A lower bound from overlapping impurity models for a 13-site piece of the square lattice in the attractive Hubbard model

The sites, with one orbital each, lie on a square grid:

 1   2
 3   4   5   6   7
         8   9  10
        11  12  13

The 17 nearest-neighbour bonds are 1–2, 3–4–5–6–7, 8–9–10, 11–12–13, 1–3, 2–4, 5–8, 6–9, 7–10, 8–11, 9–12 and 10–13. The Hamiltonian is H = −Σ tᵢⱼhᵢⱼ + U Σ nᵢ↑nᵢ↓, where hᵢⱼ = Σσ (c†ᵢσ cⱼσ + h.c.) hops along a bond. The hopping tᵢⱼ is 0.5 on the diagonals 1–4, 2–3, 2–5, 4–8, 5–9, 6–8, 6–10, 7–9, 8–12, 9–11, 9–13 and 10–12, and 1 on the other bonds, with U = −2.

We bound E₀, the lowest energy of this finite lattice model with 12 electrons, by writing H as small impurity models plus free electrons.

Bounds are rounded outwards (lower ones down, upper ones up, after a tiny safety margin that can shift even round values). Gaps and their percentages come from the printed numbers.

The one-electron levels are −3.924, −2.718, −1.418, −1.379, −0.164, 0.482, 0.573, 1, 1.118, 1.381, 1.486, 1.716 and 1.846, so 12 free electrons close a shell below a gap of 0.091. The best determinant found gives −24.518 and a matrix-product state of bond dimension 320 gives E₀ ≤ −25.096. The difference, 0.578, serves as the correlation energy.

Let P be the spin-summed density matrix of free electrons at a temperature τ. For τ = 0.7, the best of seven tried for single sites, the chemical potential is 0.14 and the occupations, each rounded from its full value, are 1.99, 1.97, 1.81, 1.80, 1.22, 0.76, 0.70, 0.45, 0.40, 0.29, 0.26, 0.19 and 0.16. In P, site i is tied to just one other orbital, its bath fᵢ ∝ Σ Pᵢⱼcⱼ over j ≠ i. Since −2n↑n↓ = −(n − 1)² − (n − 1), we take from H, for each site, the two-orbital piece −(nᵢ − 1)² − vΣσ(c†ᵢσfᵢσ + h.c.) + a(nᵢ − 1) + b(Σσ f†ᵢσfᵢσ − 1), with fᵢ normalized. What remains has no interaction, and the lowest energies of all the parts add up to a lower bound, although the fᵢ overlap. A piece's lowest energy is taken over all electron numbers. Below, fᵢ is row i of 100P, rounded and without its smallest entries; v, a and b are tuned; and the slack is the piece's mean in the trial state less its bound.

site | fᵢ ∝ | v | a | b | energy ≥ | slack
1 | 45c₃ + 43c₂ + 15c₄ − 10c₅ − 6c₈ − 2c₆ + 2c₇ + 2c₁₀ + 2c₁₂ | 0.44 | −0.23 | −0.28 | −1.5158 | 0.074
2 | 43c₁ + 39c₄ + 17c₃ + 17c₅ − 5c₈ − 4c₉ − 3c₆ − 2c₁₁ + 2c₁₃ | 0.46 | −0.25 | −0.3 | −1.5505 | 0.072
3 | 45c₁ + 39c₄ + 17c₂ − 8c₅ − 4c₆ − 4c₈ + 2c₇ + 2c₁₀ | 0.46 | −0.28 | −0.27 | −1.5501 | 0.063
4 | 40c₅ + 39c₂ + 39c₃ + 17c₈ + 15c₁ − 5c₉ − 4c₆ − 4c₇ − 4c₁₁ − 3c₁₂ − 2c₁₀ | 0.51 | −0.27 | −0.37 | −1.6472 | 0.118
5 | 40c₄ + 39c₆ + 39c₈ + 17c₂ + 14c₉ − 10c₁ − 10c₁₂ − 9c₁₀ − 9c₁₁ − 8c₃ − 7c₇ − 4c₁₃ | 0.58 | −0.22 | −0.25 | −1.7640 | 0.077
6 | 43c₇ + 39c₅ + 33c₉ + 15c₈ + 15c₁₀ − 14c₁₂ − 11c₁₃ − 10c₁₁ − 4c₃ − 4c₄ − 3c₂ − 2c₁ | 0.5 | −0.19 | −0.28 | −1.6274 | 0.091
7 | 43c₆ + 43c₁₀ + 16c₉ − 11c₁₂ − 10c₈ − 8c₁₃ − 7c₅ − 6c₁₁ − 4c₄ + 2c₁ + 2c₃ | 0.5 | −0.32 | −0.29 | −1.6191 | 0.078
8 | 43c₁₁ + 39c₅ + 32c₉ + 17c₄ + 16c₁₂ + 15c₆ − 13c₁₀ − 11c₁₃ − 10c₇ − 6c₁ − 5c₂ − 4c₃ | 0.54 | −0.14 | −0.26 | −1.7047 | 0.064
9 | 33c₆ + 32c₈ + 32c₁₀ + 32c₁₂ + 16c₇ + 16c₁₁ + 15c₁₃ + 14c₅ − 5c₄ − 4c₂ | 0.5 | −0.04 | −0.27 | −1.6753 | 0.092
10 | 43c₇ + 43c₁₃ + 32c₉ + 15c₆ + 15c₁₂ − 13c₈ − 11c₁₁ − 9c₅ + 2c₁ + 2c₃ − 2c₄ | 0.53 | −0.15 | −0.27 | −1.6870 | 0.069
11 | 43c₈ + 43c₁₂ + 16c₉ − 11c₁₀ − 10c₆ − 9c₅ − 9c₁₃ − 6c₇ − 4c₄ − 2c₂ | 0.5 | −0.32 | −0.3 | −1.6201 | 0.066
12 | 43c₁₁ + 43c₁₃ + 32c₉ + 16c₈ + 15c₁₀ − 14c₆ − 11c₇ − 10c₅ − 3c₄ + 2c₁ | 0.62 | −0.09 | −0.28 | −1.8658 | 0.052
13 | 43c₁₀ + 43c₁₂ + 15c₉ − 11c₆ − 11c₈ − 9c₁₁ − 8c₇ − 4c₅ + 2c₂ | 0.5 | −0.32 | −0.29 | −1.6191 | 0.058

The 13 pieces add up to at least −21.4461. H's one-body matrix less theirs has eigenvalues e = −1.5337, −0.2255, 0.5084, 0.5242, 0.5267, 0.5298, 0.5307, 0.5792, 0.7375, 0.9099, 0.9701, 1.2190 and 1.2537, and the remainder is Σ e(n − 1) over those orbitals, plus (U/2)(12 − 13) = 1. With 12 electrons Σ e(n − 1) is at least −5.871, so E₀ ≥ 1 − 5.871 − 21.4461 = −26.3171. The 13 pieces' slacks add up to 0.974, which is 80% of the 1.2211 between this and the upper bound.

With P unrounded, τ sets how far the baths reach. A piece can also be a bond with its baths (orthogonalized to it and each other), any one-body terms and tuned shares of U. Each bound is found and verified in about 0.3 s for sites and 1.5 s for bonds, and gaps are shares of the correlation energy.

τ | neighbours' share of Σ Pᵢⱼ², i ≠ j | E₀ ≥ from 13 sites | gap | E₀ ≥ from 17 bonds | gap
0.1 | 73% | −26.587 | 258% | −25.867 | 133%
0.2 | 76% | −26.521 | 247% | −25.797 | 121%
0.3 | 79% | −26.450 | 234% | −25.745 | 112%
0.5 | 83% | −26.358 | 218% | −25.731 | 110%
0.7 | 85% | −26.303 | 209% | −25.733 | 110%
1 | 86% | −26.330 | 213% | −25.742 | 112%
2 | 86% | −26.454 | 235% | −25.813 | 124%

Without baths, the bounds and gaps are −30.242 (890%) for sites, −29.167 (704%) for bonds and −27.792 (466%) for triples. At best, −25.731 ≤ E₀ ≤ −25.096. At other U, the best of those temperatures give:

U | best determinant | E₀ ≤ | τ | E₀ ≥ from sites | gap | τ | E₀ ≥ from bonds | gap
−0.5 | −19.7442 | −19.7878 | 0.1 | −20.1242 | 772% | 0.1 | −19.9213 | 306%
−1 | −21.285 | −21.449 | 0.3 | −22.120 | 409% | 0.2 | −21.770 | 196%
−4 | −32.000 | −33.542 | 1 | −35.582 | 132% | 2 | −34.541 | 65%
−8 | −51.909 | −53.694 | 2 | −56.159 | 138% | 2 | −54.730 | 58%